Exactly solvable pieces for the SU(4) Heisenberg model on a modulated face-centred cubic lattice, J = (1, 1/2, 3/4)

SU(4) spins, each with four colours, sit on an infinite face-centred cubic lattice with a periodic pattern of couplings. Its 3D cell has two sites (A, B), and A(1,0,0) is A shifted by (1,0,0) cells. Each cell's twelve bonds form three symmetry classes:
class 1, J₁ = 1: A–A(1,0,0), A–A(0,1,0), A–A(1,−1,0) (making sheets)
class 2, J₂ = 1/2: A–B, A–B(0,1,0), A–B(0,0,1), A–B(−1,1,0), A–B(1,0,1), A–B(0,1,1) (making a connected net)
class 3, J₃ = 3/4: B–B(1,0,0), B–B(0,1,0), B–B(1,−1,0) (making sheets)
H = Σ J Pᵢⱼ counts each bond once, and Pᵢⱼ swaps two sites' colours. Bound the ground-state energy per site, e.

Decimal bounds are rounded outwards (lower ones down, upper ones up). Gaps and percentages come from the printed numbers.

Let pₖ be the mean of ⟨P⟩ over class k. The classes have 3/2, 3 and 3/2 bonds per site, so e = (3/2)p₁ + (3/2)p₂ + (9/8)p₃. An operator inequality on a small piece, averaged over its symmetry copies, constrains p₁, p₂ and p₃ in any state. Minimizing e under such constraints gives a lower bound. A piece's sites are numbered as listed. The sum C of all swaps within a set equals Σ (column − row) over the boxes of its Young diagram, which has at most four rows, and subsets' diagrams combine by the Littlewood–Richardson rule. Diagrams are given by row lengths, in the order of the C terms.

Single bonds allow −1 ≤ p₁, p₂, p₃ ≤ 1, so e ≥ −33/8, with the optimum p = (−1, −1, −1).

Stars.
(a) On the six-arm star {B, B(1,0,0), B(−1,0,0), B(0,1,0), B(0,−1,0), B(1,−1,0), B(−1,1,0)}, P₁₂+P₁₃+P₁₄+P₁₅+P₁₆+P₁₇ = C(1…7) − C(2…7) has minimum −3, at [2³,1] [2³] (C = −6, −3), [3,2,1,1] [3,2,1] (C = −3, 0) and [4,1³] [4,1,1] (C = 0, 3), and next −2. Its six bonds of class 3 give 6p₃ ≥ −3, which the last optimum's −6 violates.
(b) On the twelve-arm star {A, B, A(1,0,0), A(−1,0,0), A(0,1,0), A(0,−1,0), B(0,1,0), B(0,0,1), A(1,−1,0), A(−1,1,0), B(−1,1,0), B(1,0,1), B(0,1,1)}, P₁₂+P₁₃+P₁₄+P₁₅+P₁₆+P₁₇+P₁₈+P₁₉+P₁,₁₀+P₁,₁₁+P₁,₁₂+P₁,₁₃ = C(1…13) − C(2…13) has minimum −3, at [4³,1] [4³] (C = 3, 6), [5,4,3,1] [5,4,3] (C = 6, 9), [5,5,2,1] [5,5,2] (C = 9, 12) and others, and next −2. Its six class-1 and six class-2 bonds give 6p₁ + 6p₂ ≥ −3, which the last optimum's −12 violates.
By (a) and (b), e = (3/16)(6p₃) + (1/4)(6p₁ + 6p₂) ≥ −9/16 − 3/4 = −21/16, now at p = (−1/2, 0, −1/2).

Simplices gain nothing, as p = (−1/2, 0, −1/2) still satisfies all 6 inequalities kept for these pieces, which aren't listed here.

Complete multipartite pieces.
(c) On the complete bipartite graph of 2 + 3 sites {A, A(1,0,0), A(0,1,0), B(0,1,0), A(1,−1,0)}, P₁₃+P₁₄+P₁₅+P₂₃+P₂₄+P₂₅ = C(1…5) − C(3…5) − C(1,2) has minimum −4, at [2,1³] [2,1] [1,1] (C = −5, 0, −1), and next −3, for example at [2,1³] [1³] [2] (C = −5, −3, 1). Its bonds 1–3, 1–5, 2–3, 2–5 (class 1) and 1–4, 2–4 (class 2) give 4p₁ + 2p₂ ≥ −4, which the last optimum's −2 satisfies.
They gain nothing, as p = (−1/2, 0, −1/2) still satisfies all 14 inequalities kept for these pieces. The others aren't listed here.

Pieces with weighted inner bonds gain nothing, as p = (−1/2, 0, −1/2) still satisfies all 188 inequalities kept for these pieces, which aren't listed here.

Trial states give upper bounds.
A group of n sites, antisymmetrized in n colours, has P = −1 inside. Between groups of n and m sites with s colours in common, ⟨P⟩ = s/(nm).
Colour {A, A(0,−1,0), A(1,−1,0)} with 1,2,3, {B} with 4, {A(0,0,1)} with 4 and {B(0,0,1), B(−1,0,1), B(−1,1,1)} with 1,2,3, and repeat by (2,−2,0), (1,1,0) and (1,0,1). Then p₁ = (3 × (−1) + 6 × 0 + 3 × 1/3)/12 = −1/6, p₂ = (12 × 0 + 12 × 1/3)/24 = 1/6 and p₃ = (3 × (−1) + 6 × 0 + 3 × 1/3)/12 = −1/6, so e ≤ −3/16 = −0.1875.
Colour {A, A(1,0,0), A(0,1,0), A(1,1,0)} with 1,2,3,4 and {B, B(1,0,0), B(0,−1,0), B(1,−1,0)} with 1,2,3,4, and repeat by (2,−1,0), (1,0,1) and (0,2,0). Then p₁ = (5 × (−1) + 7 × 1/4)/12 = −13/48, p₂ = 1/4 and p₃ = (5 × (−1) + 7 × 1/4)/12 = −13/48, so e ≤ −43/128 < −0.3359.
Random colours have e = 33/32, and the second state gains 175/128 on that.

Each row keeps the pieces above it, except in the last column. Gaps run from the exact fractions above to the −43/128 of the second state, relative to that gain.
pieces added | inequalities kept for these pieces (the strongest for each left side) | e ≥ | gap | e ≥ from these and single bonds
single bonds | 6 | −4.1250 | 277% | −4.1250
stars | 13 | −1.3125 | 71% | −1.3125
simplices | 6 | −1.3125 | 71% | −4.1250
complete multipartite pieces | 14 | −1.3125 | 71% | −2.6250
pieces with weighted inner bonds | 188 | −1.3125 | 71% | −2.6250
The last column also rests on:
  4p₁ + 4p₂ ≥ −4, from equal weights on the complete bipartite graph of 2 + 4 sites {A, A(1,0,0), A(0,1,0), B(0,1,0), A(1,−1,0), B(1,0,1)}
  7p₁ + 4p₂ ≥ −7, from weights 2 (1–3, 1–4, 1–5, 2–3, 2–4, 2–5) and −1 (1–2) on the 5-site piece {A, A(1,0,0), A(0,1,0), B(0,1,0), A(1,−1,0)}
  4p₂ + 7p₃ ≥ −7, from weights 2 (1–3, 1–4, 1–5, 2–3, 2–4, 2–5) and −1 (1–2) on the 5-site piece {B, B(1,0,0), A(0,0,−1), B(0,1,0), B(1,−1,0)}
  for complete multipartite pieces, e = (9/8)p₃ + (3/8)(4p₁ + 4p₂) ≥ −9/8 − 3/2 = −21/8
  for pieces with weighted inner bonds, e = (3/14)(7p₁ + 4p₂) + (9/56)(4p₂ + 7p₃) ≥ −3/2 − 9/8 = −21/8
Of the inequalities kept in all rows together, 215 aren't printed above, as no bound in the table needs them.

So −1.3125 ≤ e ≤ −0.3359. The second state leaves slack 11/8 in (a) and 23/8 in (b). Multiplied by 3/16 and 1/4, that is 26% and 74% of the gap of 125/128. With e ≤ −43/128, single bonds and the lettered inequalities force −0.500 ≤ p₃ ≤ 0.369.

With unweighted pieces alone, the bound depends on the number of colours as follows:
colours | inequalities that decide | e ≥
2 | 3p₁ ≥ 0 (triangle); 2p₂ + p₃ ≥ 0 (triangle); 3p₃ ≥ 0 (triangle) | 0
3 | 6p₃ ≥ −2 (six-arm star); 6p₁ + 6p₂ ≥ −2 (twelve-arm star) | −7/8
4 | 6p₃ ≥ −3 (six-arm star); 6p₁ + 6p₂ ≥ −3 (twelve-arm star) | −21/16
5 | 6p₃ ≥ −4 (six-arm star); 6p₁ + 6p₂ ≥ −4 (twelve-arm star) | −7/4
6 | 6p₃ ≥ −5 (six-arm star); 6p₁ + 6p₂ ≥ −5 (twelve-arm star) | −35/16
8 | p₃ ≥ −1 (bond); 6p₁ + 6p₂ ≥ −7 (twelve-arm star) | −23/8